Raising a lower bound with many small moment matrices: two Si–H σ bonds and one Si–Si σ bond of disilane with its Si1–Si2 bond stretched to 4.70 Å

Disilane (H₆Si₂, SMILES [SiH3][SiH3], with its heavy atoms numbered from the left), with its Si1–Si2 bond stretched from 2.31 to 4.70 Å. Bond lengths in Å: Si1–H4, Si1–H5 1.47. We keep 6 electrons in 6 atom-centred combinations of RHF/6-31G orbitals, and freeze the other 28. They are 1 = sp(Si1→H4), 2 = s(H4), 3 = sp(Si1→H5), 4 = s(H5), 5 = sp(Si1→Si2), 6 = sp(Si2→Si1).

Let a_p and b_p remove an up and a down electron from orbital p, and E_pq = a_p†a_q + b_p†b_q. Then H = Σ h_pq E_pq + ½ Σ (pq|rs) (E_pq E_rs − δ_qr E_ps) is defined by these rounded integrals, with h_pq = h_qp and (pq|rs) = (qp|rs) = (rs|pq). Any others are set to zero. That can drop small repulsion integrals, apart from their mean field, which we add to h. With that and the rounding, this H is only a model of the active space. Energies are in millihartree.
h11 = −1782, h22 = −1745, h33 = −1782, h44 = −1745, h55 = −1669, h66 = −993, h12 = −315, h13 = −139, h14 = −33, h15 = −68, h16 = 2, h23 = −33, h24 = −2, h25 = 16, h26 = −4, h34 = −315, h35 = −68, h36 = 2, h45 = 16, h46 = −4, h56 = −7
(11|11) = 465, (11|22) = 384, (11|33) = 388, (11|44) = 281, (11|55) = 347, (11|66) = 129, (22|22) = 808, (22|33) = 282, (22|44) = 213, (22|55) = 254, (22|66) = 111, (33|33) = 465, (33|44) = 384, (33|55) = 347, (33|66) = 129, (44|44) = 808, (44|55) = 254, (44|66) = 111, (55|55) = 388, (55|66) = 160, (66|66) = 387
(12|12) = 12, (13|13) = 49, (14|14) = 4, (15|15) = 38, (23|23) = 4, (25|25) = 4, (34|34) = 12, (35|35) = 38, (45|45) = 4
(11|12) = 18, (11|13) = 28, (11|14) = 5, (11|15) = 21, (11|25) = −4, (11|35) = −7, (11|45) = 5, (11|56) = −7, (22|12) = 13, (22|13) = 28, (22|14) = 4, (22|15) = 12, (22|23) = −21, (22|25) = −26, (22|26) = −5, (22|34) = −6, (22|35) = −17, (22|56) = −4, (33|13) = 28, (33|15) = −7, (33|23) = 5, (33|25) = 5, (33|34) = 18, (33|35) = 21, (33|45) = −4, (33|56) = −7, (44|12) = −6, (44|13) = 28, (44|14) = −21, (44|15) = −17, (44|23) = 4, (44|34) = 13, (44|35) = 12, (44|45) = −26, (44|46) = −5, (44|56) = −4, (55|13) = −4, (55|14) = 4, (55|15) = 21, (55|23) = 4, (55|25) = 7, (55|35) = 21, (55|45) = 7, (66|13) = −5, (66|15) = 5, (66|35) = 5
(12|13) = 5, (12|35) = −6, (13|15) = −5, (13|25) = −5, (13|34) = 5, (13|35) = −5, (13|45) = −5, (14|15) = 4, (14|35) = −4, (15|23) = −4, (15|34) = −6, (15|45) = 4, (23|35) = 4, (25|35) = 4

E₀ is the lowest energy of this finite-basis H for 6 electrons with total spin 0. ⟨H⟩ is linear in the moments γ_pq = ⟨E_pq⟩ and Γ(pq|rs) = ⟨E_pq E_rs⟩ − δ_qr γ_ps, the spin-free one- and two-electron reduced density matrices (RDMs). As H is real, we can take the state to be real, with γ_pq = γ_qp and Γ(pq|rs) = Γ(rs|pq) = Γ(qp|sr). Minimizing ⟨H⟩ over all values of the moments that meet a chosen set of necessary conditions is a semidefinite program, and gives a lower bound (the variational 2-RDM method, or bootstrap).

Our operators are the excitations E_pq, the triplet excitations M_pq = √6 b_p†a_q, the singlet pairs S_pq = b_q a_p + b_p a_q, the triplet pairs T_pq = √6 a_q a_p, the hole pairs S† and T†, and c_p = √2 a_p and c†. The square roots only clear fractions. Averaging a state over all directions of its spin leaves γ and Γ unchanged, so we always do so, for trial states too. Then γ and Γ determine the averages of our operators' products. Normal ordering gives
⟨S_pq†S_rs⟩ = Γ(pr|qs) + Γ(ps|qr)
⟨T_pq†T_rs⟩ = Γ(pr|qs) − Γ(ps|qr)
For holes, add 2δ_pq w_rs + 2δ_rs w_pq − δ_ps w_rq − δ_rq w_ps to each Γ(pq|rs), where w = δ − γ.

The N-representability conditions that we impose are:
- Sum rules, two for the number of electrons and one for the total spin: Σ γ_pp = 6, Σ_r Γ(pq|rr) = 5γ_pq and Σ_r Γ(pr|rq) = −γ_pq.
- Box bounds: 0 ≤ γ_pp ≤ 2, 0 ≤ Γ(pp|qq) ≤ 4, and any other γ is within ±1 and Γ within ±2.
- ⟨A†A⟩ ≥ 0 for each single operator A above.
- The square O†O has ⟨O†O⟩ ≥ 0 for every real combination O of the operators in a chosen basis, so that their moment matrix ⟨A†B⟩ is positive semidefinite. It has a block for each type of operator, and the constant 1 counts as type E. Complete blocks give the P (S, T), Q (S†, T†) and G (E, M) conditions.

This H is small enough to diagonalize, so we do that first. To make a trial state, we take the main kets of the exact lowest state, and optimize and round their amplitudes. This trial state, which we don't normalize, gives an upper bound. In its kets, pq creates the singlet pair a_p†b_q† + a_q†b_p†, and pp creates a_p†b_p†.
ψ = 50|12 34 56⟩ + 44|12 44 56⟩ + 44|22 34 56⟩ + 38|11 34 56⟩ + 38|12 33 56⟩ + 38|22 44 56⟩ + 34|11 44 56⟩ + 34|22 33 56⟩ + 28|11 33 56⟩ + 11|12 34 55⟩ + 11|12 34 66⟩ + 10|12 44 55⟩ + 10|22 34 55⟩ + 9|11 34 66⟩ + 9|12 33 66⟩ + 9|12 44 66⟩ + 9|22 34 66⟩ + 9|22 44 55⟩ + 8|11 34 55⟩ + 8|11 44 55⟩ + 8|12 33 55⟩ + 7|11 33 66⟩ + 7|11 44 66⟩ + 7|22 33 55⟩ + 7|22 33 66⟩ + 7|22 44 66⟩ − 6|11 26 34⟩ − 6|11 26 44⟩ + 6|11 33 55⟩ − 6|12 33 46⟩ − 6|12 46 55⟩ − 6|22 33 46⟩ − 6|22 46 55⟩ − 6|26 34 55⟩ − 6|26 44 55⟩ − 4|11 24 56⟩ − 4|11 26 33⟩ − 4|11 33 46⟩ − 4|11 46 55⟩ + 4|12 36 44⟩ + 4|16 22 34⟩ + 4|16 22 44⟩ + 4|22 36 44⟩ − 4|26 33 55⟩ + 3|11 36 44⟩ + 3|16 22 33⟩ − 3|16 44 55⟩ − 3|22 36 55⟩ − 3|24 33 56⟩ − 2|11 23 56⟩ − 2|12 36 55⟩ − 2|14 33 56⟩ − 2|16 34 55⟩ + |16 23 45⟩
Its energy is U ≈ −7014.439, and its correlation energy, counted from the determinant of its most occupied natural orbitals, is 97. The orbitals hold 0.94, 1.06, 0.94, 1.06, 1.00 and 1.00 electrons. By the gap we mean U minus the lower bound, and by a gain or loss a rise or fall of the lower bound. We also solve with complete blocks beforehand, and use that bound and E₀ to judge our progress and decide when to stop.

We start with these operators in the basis:
Complete blocks: E
The bound is then −7089.0.

Small matrices are cheaper than large ones, so instead of enlarging that basis we now choose small sets of operators of one type, and require each set's own moment matrix to be positive semidefinite. Sets may overlap. A step can start a new set, extend one, or merge two, and its cost is the number of new entries below the diagonal. At each step we look for moves that would rule out the current minimizer, and shortlist them by cheap estimates that use ψ. We try each candidate by solving again, and keep the one that gains most for its cost. Those that we show or work through are picked afterwards: the best of each sort of move, and a random sample of the others. Choices are made before rounding, and ties or very near ties are broken arbitrarily. Gains, losses and computed bounds follow from the rounded gaps, so a very small gain or loss shows as zero. Moments, matrix entries, weights and other diagnostics are each rounded from unrounded values, so they can disagree in the last digits, or show as zero when small. Numbers are computed in floating point unless they are called proved. Proved bounds are rounded outwards, and the windows between them come from the printed numbers, as do percentages. By the minimizer we mean the optimal moments, taken near their analytic centre if they aren't unique.

Steps 1 and 2, showing only what we keep:
step | gap | choice | cost | gain
1 | 74.6 | start {S34†, S44†} | 1 | 7.9
2 | 66.7 | start {S12†, S22†} | 1 | 7.4

The dual solution is a certificate: it writes ⟨H⟩ as the bound plus nonnegative terms, such as weighted squares. A term's slack is its value in ψ, so the slacks add up to the gap and show where the bound, or ψ, falls short. In a tight certificate, an operator's square can therefore have a large weight only if the operator nearly annihilates ψ. A certificate's split into squares isn't unique, so squares that we quote in different places can come from different splits.

Step 3. The gap is 59.3. We try 18 candidates, and show 6.
Terms with most slack, taking at most one from each block: the square of E21 + 0.96 E43 + 0.89 E11 − 2.47 + … with weight 40 has 12.
The off-diagonal moments that lower the minimizer's energy most, relative to ψ, are γ13 = 0.09 (0.03 in ψ; coefficient −278 in ⟨H⟩, counting every term with this moment), γ35 = 0.13 (0.09 in ψ; coefficient −136 in ⟨H⟩), γ15 = 0.13 (0.10 in ψ; coefficient −136 in ⟨H⟩) and Γ(15|15) = −0.10 (0.01 in ψ; coefficient 38 in ⟨H⟩).
The minimizer has Γ(34|43) = 0.705 (0.58 in ψ; coefficient 12 in ⟨H⟩), Γ(33|44) = 0.705, Γ(34|45) = −0.09, Γ(35|44) = 0.13, Γ(44|55) = 1.03 and Γ(45|54) = −0.48. For O = T34 + 0.1 T45,
⟨O†O⟩ = [Γ(33|44) − Γ(34|43)] + 0.01[Γ(44|55) − Γ(45|54)] + 0.2[Γ(34|45) − Γ(35|44)] = 0.000 + 0.015 − 0.044 = −0.029, against 0.0040 in ψ.
candidate | a violated O | ⟨O†O⟩ | in ψ | cost | gain
add S11† to {S12†, S22†} | S12† + 0.9 S11† + 0.9 S22† | −0.60 | 0.27 | 2 | 9.5
start {M12, M22} | M12 + 0.7 M22 | −0.11 | 0.080 | 1 | 1.1
start {S11, S12, S22} | S12 − 0.9 S22 − 0.8 S11 | −0.61 | 0.19 | 3 | 10.2
start {S55†, S66†} | S55† + S66† | −4.5 | 0.40 | 1 | 5.8
start {T12, T25} | T12 + 0.1 T25 | −0.029 | 0.0053 | 1 | 1.4
start {T34, T45} | T34 + 0.1 T45 | −0.029 | 0.0040 | 1 | 1.4
We start {S55†, S66†}.

Step 4. The gap is 53.5. We try 19 candidates, and show 6.
The minimizer has Γ(12|12) = 0.11 (0.39 in ψ; coefficient 12 in ⟨H⟩). For A = S12†, B = S11† and C = S22†,
⟨A†A⟩ = 2 − γ11 − γ22 + Γ(11|22) + Γ(12|21) = 1.42
⟨A†B⟩ = −2γ12 + 2Γ(11|12) = −1.00, ⟨B†B⟩ = 4 − 4γ11 + 2Γ(11|11) = 0.69
⟨A†C⟩ = −2γ12 + 2Γ(12|22) = −0.88, ⟨B†C⟩ = 2Γ(12|12) = 0.22, ⟨C†C⟩ = 4 − 4γ22 + 2Γ(22|22) = 0.54
So O = A + 0.9B + 0.9C has ⟨O†O⟩ = −0.61, against 0.27 in ψ.
candidate | a violated O | ⟨O†O⟩ | in ψ | cost | gain
add S11† to {S12†, S22†} | S12† + 0.9 S11† + 0.9 S22† | −0.61 | 0.27 | 2 | 9.5
start {M11, M12, M21} | M11 − 0.9 M12 + 0.9 M21 | −1.1 | 0.41 | 3 | 12.5
start {M12, M22} | M12 + 0.7 M22 | −0.11 | 0.080 | 1 | 0.9
start {M34, M44} | M34 + 0.7 M44 | −0.11 | 0.081 | 1 | 0.9
start {S11, S34, S44} | S44 − 0.7 S34 + 0.2 S11 | −0.11 | 0.069 | 3 | 4.9
start {T34, T45} | T34 + 0.1 T45 | −0.030 | 0.0040 | 1 | 1.4
We add S11† to {S12†, S22†}.

Step 5. The gap is 44.0. We try 19 candidates, and show 7.
Terms with most slack: the square of E44 − 0.96 E43 − 0.53 E33 + 0.87 + … with weight 88 has 10.
Off the diagonal, the energy is lowered most by γ13 = 0.09 (0.03 in ψ; coefficient −278 in ⟨H⟩), γ35 = 0.14 (0.09 in ψ; coefficient −136 in ⟨H⟩), γ15 = 0.128 (0.095 in ψ; coefficient −136 in ⟨H⟩) and Γ(15|15) = −0.09 (0.01 in ψ; coefficient 38 in ⟨H⟩).
candidate | a violated O | ⟨O†O⟩ | in ψ | cost | gain
add S33† to {S34†, S44†} | S34† + 0.8 S33† + 0.8 S44† | −0.48 | 0.12 | 2 | 9.2
start {M33, M34} | M34 − 0.7 M33 | −0.12 | 0.074 | 1 | 3.5
start {M33, M34, M43} | M33 − 0.9 M34 + 0.8 M43 | −0.86 | 0.29 | 3 | 11.9
start {S12, S22} | S22 − 0.8 S12 | −0.040 | 0.011 | 1 | 1.2
start {T12, T15} | T12 + 0.1 T15 | −0.024 | 0.0068 | 1 | 0.9
start {T12, T24, T25} | T12 + 0.1 T24 + 0.1 T25 | −0.039 | 0.012 | 3 | 1.6
start {T16†, T46†, T56†} | T56† + 0.1 T16† − 0.1 T46† | −0.048 | 0.0047 | 3 | 1.4
We add S33† to {S34†, S44†}.

Step 6. The gap is 34.8. We try 21 candidates, and show 7.
candidate | a violated O | ⟨O†O⟩ | in ψ | cost | gain
add S56† to {S55†, S66†} | S66† + 0.9 S55† + 0.5 S56† | −0.48 | 0.056 | 2 | 0.7
start {M11, M21} | M21 + 0.7 M11 | −0.13 | 0.018 | 1 | 1.0
start {S12, S22} | S22 − 0.8 S12 | −0.041 | 0.011 | 1 | 1.5
start {S12, S22, S33} | S22 − 0.8 S12 + 0.2 S33 | −0.063 | 0.039 | 3 | 2.1
start {S34, S44, S55} | S44 − 0.7 S34 + 0.7 S55 | −0.24 | 0.10 | 3 | 3.0
start {S56†, S66†} | S66† + 0.3 S56† | −0.032 | 0.013 | 1 | 0.0
start {T46†, T56†} | T56† − 0.1 T46† | −0.028 | 0.020 | 1 | 0.7
We start {S12, S22}.

Step 7. The gap is 33.3. We try 21 candidates, and show 8.
Slack in each block or other part of the certificate, leaving out any that rounds to zero: single operators 1.2, E 28.2, S 0.7, S† 3.2.
The minimizer has γ55 = 1.016 (0.998 in ψ) and γ66 = 1.010 (0.999 in ψ). For A = T56†, B = T16† and C = T46†,
⟨A†A⟩ = 6 − 3γ55 − 3γ66 + Γ(55|66) − Γ(56|65) = 0
⟨A†B⟩ = −3γ15 + Γ(15|66) − Γ(16|65) = −0.22, ⟨B†B⟩ = 6 − 3γ11 − 3γ66 + Γ(11|66) − Γ(16|61) = 1.57
⟨A†C⟩ = −3γ45 + Γ(45|66) − Γ(46|65) = 0.21, ⟨B†C⟩ = −3γ14 + Γ(14|66) − Γ(16|64) = 0.01, ⟨C†C⟩ = 6 − 3γ44 − 3γ66 + Γ(44|66) − Γ(46|64) = 1.41
So O = A + 0.1B − 0.1C has ⟨O†O⟩ = −0.056, against 0.0047 in ψ.
candidate | a violated O | ⟨O†O⟩ | in ψ | cost | gain
add S55 to {S12, S22} | S22 − 0.7 S12 + 0.7 S55 | −0.18 | 0.10 | 2 | 1.5
start {M11, M21, M65} | M21 + 0.7 M11 + 0.5 M65 | −0.24 | 0.057 | 3 | 0.6
start {S33, S34, S44} | S34 − 0.7 S33 − 0.7 S44 | −0.14 | 0.029 | 3 | 1.8
start {T12, T25} | T12 + 0.1 T25 | −0.030 | 0.0053 | 1 | 1.3
start {T12, T34} | T12 + T34 | −0.030 | 0.041 | 1 | 0.7
start {T16†, T46†, T56†} | T56† + 0.1 T16† − 0.1 T46† | −0.056 | 0.0047 | 3 | 1.5
start {T26†, T56†} | T56† − 0.2 T26† | −0.031 | 0.033 | 1 | 0.6
start {T36†, T56†} | T56† + 0.1 T36† | −0.027 | 0.021 | 1 | 0.4
We start {T12, T25}.

Step 8. The gap is 32.0. We try 19 candidates, and show 5.
Terms with most slack: the square of E53 − 0.98 E51 + 0.94 E44 − 0.78 E54 + … with weight 26 has 5; the square of S44† + 0.99 S34† + 0.46 S33† with weight 42 has 1.5.
The minimizer has Γ(25|25) = −0.107 (0.00 in ψ; coefficient 4 in ⟨H⟩), Γ(11|22) = 0.64, Γ(12|21) = 0.62, Γ(12|22) = 0.516, Γ(15|25) = 0.01, Γ(22|22) = 0.42 and Γ(55|55) = 0.10. For O = S22 − 0.8 S12 + 0.8 S55,
⟨O†O⟩ = 2Γ(22|22) + 0.64[Γ(11|22) + Γ(12|21)] + 1.28Γ(55|55) − 3.2Γ(12|22) + 3.2Γ(25|25) − 2.56Γ(15|25) = 0.84 + 0.81 + 0.13 − 1.65 − 0.34 − 0.03 = −0.24, against 0.083 in ψ.
candidate | a violated O | ⟨O†O⟩ | in ψ | cost | gain
add S55 to {S12, S22} | S22 − 0.8 S12 + 0.8 S55 | −0.24 | 0.083 | 2 | 1.5
start {M11, M21, M65} | M21 + 0.7 M11 + 0.5 M65 | −0.22 | 0.057 | 3 | 0.4
start {S11, S34, S44} | S44 − 0.8 S34 + 0.2 S11 | −0.071 | 0.039 | 3 | 2.0
start {S34, S44} | S44 − 0.8 S34 | −0.042 | 0.011 | 1 | 1.4
start {T14, T34, T45} | T34 − 0.1 T14 + 0.1 T45 | −0.036 | 0.011 | 3 | 1.4
We start {S34, S44}.

Step 9. The gap is 30.6. We try 18 candidates, and show 5.
The minimizer has Γ(45|45) = −0.101 (0.00 in ψ; coefficient 4 in ⟨H⟩), Γ(44|44) = 0.41 (0.46 in ψ), Γ(33|44) = 0.65, Γ(34|43) = 0.65, Γ(34|44) = 0.516, Γ(35|45) = 0.01 and Γ(55|55) = 0.09. For O = S44 + 0.8 S55 − 0.7 S34,
⟨O†O⟩ = 2Γ(44|44) + 1.28Γ(55|55) + 0.49[Γ(33|44) + Γ(34|43)] + 3.2Γ(45|45) − 2.8Γ(34|44) − 2.24Γ(35|45) = 0.82 + 0.12 + 0.64 − 0.32 − 1.44 − 0.02 = −0.20, against 0.11 in ψ.
candidate | a violated O | ⟨O†O⟩ | in ψ | cost | gain
add S55 to {S34, S44} | S44 + 0.8 S55 − 0.7 S34 | −0.20 | 0.11 | 2 | 1.5
add S56† to {S55†, S66†} | S66† + 0.9 S55† + 0.5 S56† | −0.48 | 0.056 | 2 | 0.7
add T34 to {T12, T25} | T34 + 0.6 T12 | −0.013 | 0.028 | 2 | 0.7
start {M11, M21} | M21 + 0.7 M11 | −0.071 | 0.018 | 1 | 0.4
start {T34, T45} | T34 + 0.1 T45 | −0.030 | 0.0040 | 1 | 1.1
We start {T34, T45}.

Step 10. The gap is 29.45. We try 18 candidates, and show 7.
candidate | a violated O | ⟨O†O⟩ | in ψ | cost | gain
merge {S12, S22} and {S34, S44} | S22 + S44 − 0.7 S12 − 0.7 S34 | −0.10 | 0.082 | 4 | 1.00
add S11 to {S34, S44} | S44 − 0.8 S34 + 0.2 S11 | −0.033 | 0.039 | 2 | 0.81
add S33 to {S34, S44} | S34 − 0.7 S33 − 0.6 S44 | −0.057 | 0.0086 | 2 | 0.61
add S55 to {S34, S44} | S44 − 0.8 S34 + 0.8 S55 | −0.28 | 0.083 | 2 | 1.53
add S55† to {S33†, S34†, S44†} | S44† + 0.7 S55† + 0.6 S34† | −0.18 | 0.094 | 3 | 1.20
start {M33, M43} | M43 + 0.7 M33 | −0.080 | 0.017 | 1 | 0.49
start {M56, M65, M66} | M56 − M65 + 0.5 M66 | −0.75 | 0.093 | 3 | 0.67
We add S55 to {S34, S44}.

Step 11. The gap is 27.92. We try 18 candidates, and show 7.
candidate | a violated O | ⟨O†O⟩ | in ψ | cost | gain
merge {S12, S22} and {S34, S44, S55} | S22 + 0.8 S55 − 0.7 S12 + 0.3 S44 − 0.1 S34 | −0.33 | 0.14 | 6 | 2.64
add S33 to {S12, S22} | S22 − 0.8 S12 + 0.2 S33 | −0.034 | 0.039 | 2 | 0.82
add S55 to {S12, S22} | S22 − 0.8 S12 + 0.8 S55 | −0.29 | 0.083 | 2 | 1.57
add T24 to {T12, T25} | T12 + 0.1 T24 + 0.1 T25 | −0.012 | 0.012 | 2 | 0.58
add T14 to {T34, T45} | T34 − 0.1 T14 + 0.1 T45 | −0.012 | 0.011 | 2 | 0.55
start {M11, M21} | M21 + 0.7 M11 | −0.083 | 0.018 | 1 | 0.56
start {S12†, S22†, S55†} | S22† + 0.7 S55† + 0.6 S12† | −0.18 | 0.094 | 3 | 0.88
We add S55 to {S12, S22}.

Step 12. The gap is 26.35. We try 20 candidates, and show 9.
The minimizer has Γ(56|56) = −0.07 (0.04 in ψ; coefficient 0 in ⟨H⟩) and γ56 = 0.49 (0.41 in ψ; coefficient −14 in ⟨H⟩). For A = S66†, B = S55† and C = S56†,
⟨A†A⟩ = 4 − 4γ66 + 2Γ(66|66) = 0.12
⟨A†B⟩ = 2Γ(56|56) = −0.14, ⟨B†B⟩ = 4 − 4γ55 + 2Γ(55|55) = 0.17
⟨A†C⟩ = −2γ56 + 2Γ(56|66) = −0.49, ⟨B†C⟩ = −2γ56 + 2Γ(55|56) = −0.52, ⟨C†C⟩ = 2 − γ55 − γ66 + Γ(55|66) + Γ(56|65) = 1.85
So O = A + 0.9B + 0.5C has ⟨O†O⟩ = −0.49, against 0.056 in ψ.
candidate | a violated O | ⟨O†O⟩ | in ψ | cost | gain
merge {S34, S44, S55} and {S12, S22, S55} | S22 + S44 − 0.7 S12 − 0.7 S34 | −0.10 | 0.082 | 4 | 1.07
add S11 to {S34, S44, S55} | S44 − 0.8 S34 + 0.2 S11 | −0.033 | 0.039 | 3 | 0.90
add S33 to {S12, S22, S55} | S22 − 0.8 S12 + 0.2 S33 | −0.033 | 0.039 | 3 | 0.90
add S56† to {S55†, S66†} | S66† + 0.9 S55† + 0.5 S56† | −0.49 | 0.056 | 2 | 0.77
add T23 to {T12, T25} | T12 + 0.1 T23 + 0.1 T25 | −0.013 | 0.011 | 2 | 0.61
add T34 to {T12, T25} | T12 + 0.7 T34 + 0.1 T25 | −0.019 | 0.015 | 2 | 0.55
add T12 to {T34, T45} | T34 + 0.7 T12 + 0.1 T45 | −0.019 | 0.014 | 2 | 0.55
start {M11, M21, M65} | M21 + 0.7 M11 + 0.5 M65 | −0.22 | 0.057 | 3 | 0.63
start {M33, M43} | M43 + 0.7 M33 | −0.091 | 0.017 | 1 | 0.63
We start {M33, M43}.

Steps 13 to 27, showing only what we keep:
step | gap | choice | cost | gain
13 | 25.72 | start {M11, M21} | 1 | 0.50
14 | 25.22 | add M12 to {M11, M21} | 2 | 0.77
15 | 24.45 | add S11 to {S34, S44, S55} | 3 | 1.29
16 | 23.16 | add T24 to {T34, T45} | 2 | 0.94
17 | 22.22 | add S56† to {S55†, S66†} | 2 | 0.72
18 | 21.50 | add S55† to {S11†, S12†, S22†} | 3 | 0.81
19 | 20.69 | add T23 to {T12, T25} | 2 | 0.49
20 | 20.20 | add S11† to {S33†, S34†, S44†} | 3 | 0.62
21 | 19.58 | add M34 to {M33, M43} | 2 | 0.36
22 | 19.22 | add S55† to {S11†, S33†, S34†, S44†} | 4 | 0.71
23 | 18.51 | add M43 to {M11, M12, M21} | 3 | 0.44
24 | 18.07 | merge {S11†, S12†, S22†, S55†} and {S11†, S33†, S34†, S44†, S55†} | 6 | 0.84
25 | 17.23 | add M56 to {M33, M34, M43} | 3 | 0.23
26 | 17.00 | start {S23†, S24†, S55†} | 3 | 0.18
27 | 16.82 | add S45 to {S12, S22, S55} | 3 | 0.23

We stop here to keep the program small. We end with 9 sets and 57 entries, for which the bound is −7031.03 and the gap is 16.59:
set | loss if removed
M11, M12, M21, M43 | 2.11
M33, M34, M43, M56 | 1.77
S11, S34, S44, S55 | 1.37
S12, S22, S45, S55 | 1.38
S55†, S56†, S66† | 6.72
S11†, S12†, S22†, S33†, S34†, S44†, S55† | 6.96
S23†, S24†, S55† | 0.25
T24, T34, T45 | 1.42
T12, T23, T25 | 1.38
Merging all the sets of each type would take 112 entries and leave a gap of 15.11.

Completing every block, which gives all of P, Q and G, would leave a gap of 8.20. Adding the T1 and T2 conditions as well, ⟨O†O + OO†⟩ ≥ 0 for every cubic O, would leave 3.56.

The sum-of-squares certificate for the conditions that we chose, rounded to rational numbers and verified in exact arithmetic, proves E₀ ≥ −7031.04. These are some of its main squares:
weight | operator | slack
385 | E11 + 0.61 E33 + 0.56 E22 − 3.2 + … | 0.8
276 | E44 + 0.35 E33 + 0.26 E34 − 1.79 + … | 0.7
231 | E22 + 0.39 E12 − 0.38 E21 − 1.33 + … | 0.5
193 | E33 + 0.43 E43 − 0.34 E34 − 1.26 + … | 1.1
32 | M11 + 0.7 M21 − 0.59 M12 + 0.08 M43 | 0.5
30 | M33 + 0.74 M43 − 0.55 M34 − 0.04 M56 | 0.3
The sum E11 + E22 counts the electrons in sp(Si1→H4) and s(H4) together, and that number fluctuates much less than its parts: its variance is 0.013 in ψ, against 0.40 for E11 alone.
The sum E33 + E44 counts the electrons in sp(Si1→H5) and s(H5) together, and that number fluctuates much less than its parts: its variance is 0.013 in ψ, against 0.40 for E33 alone.
The operator E22 − 1.1 E21 takes an electron from the antibonding combination of s(H4) and sp(Si1→H4), φ2 − 1.1φ1 (where φ_p is orbital p), which holds only 0.03 electrons. So its square averages to only 0.086 in ψ, against 1.5 for E22 alone.

With the trial state, we have proved −7031.04 ≤ E₀ ≤ −7014.43, a window of 16.61, or 17% of ψ's correlation energy. Our earlier diagonalization gave E₀ ≈ −7017.95, so the lower bound is off by 13.09 and the upper by 3.52.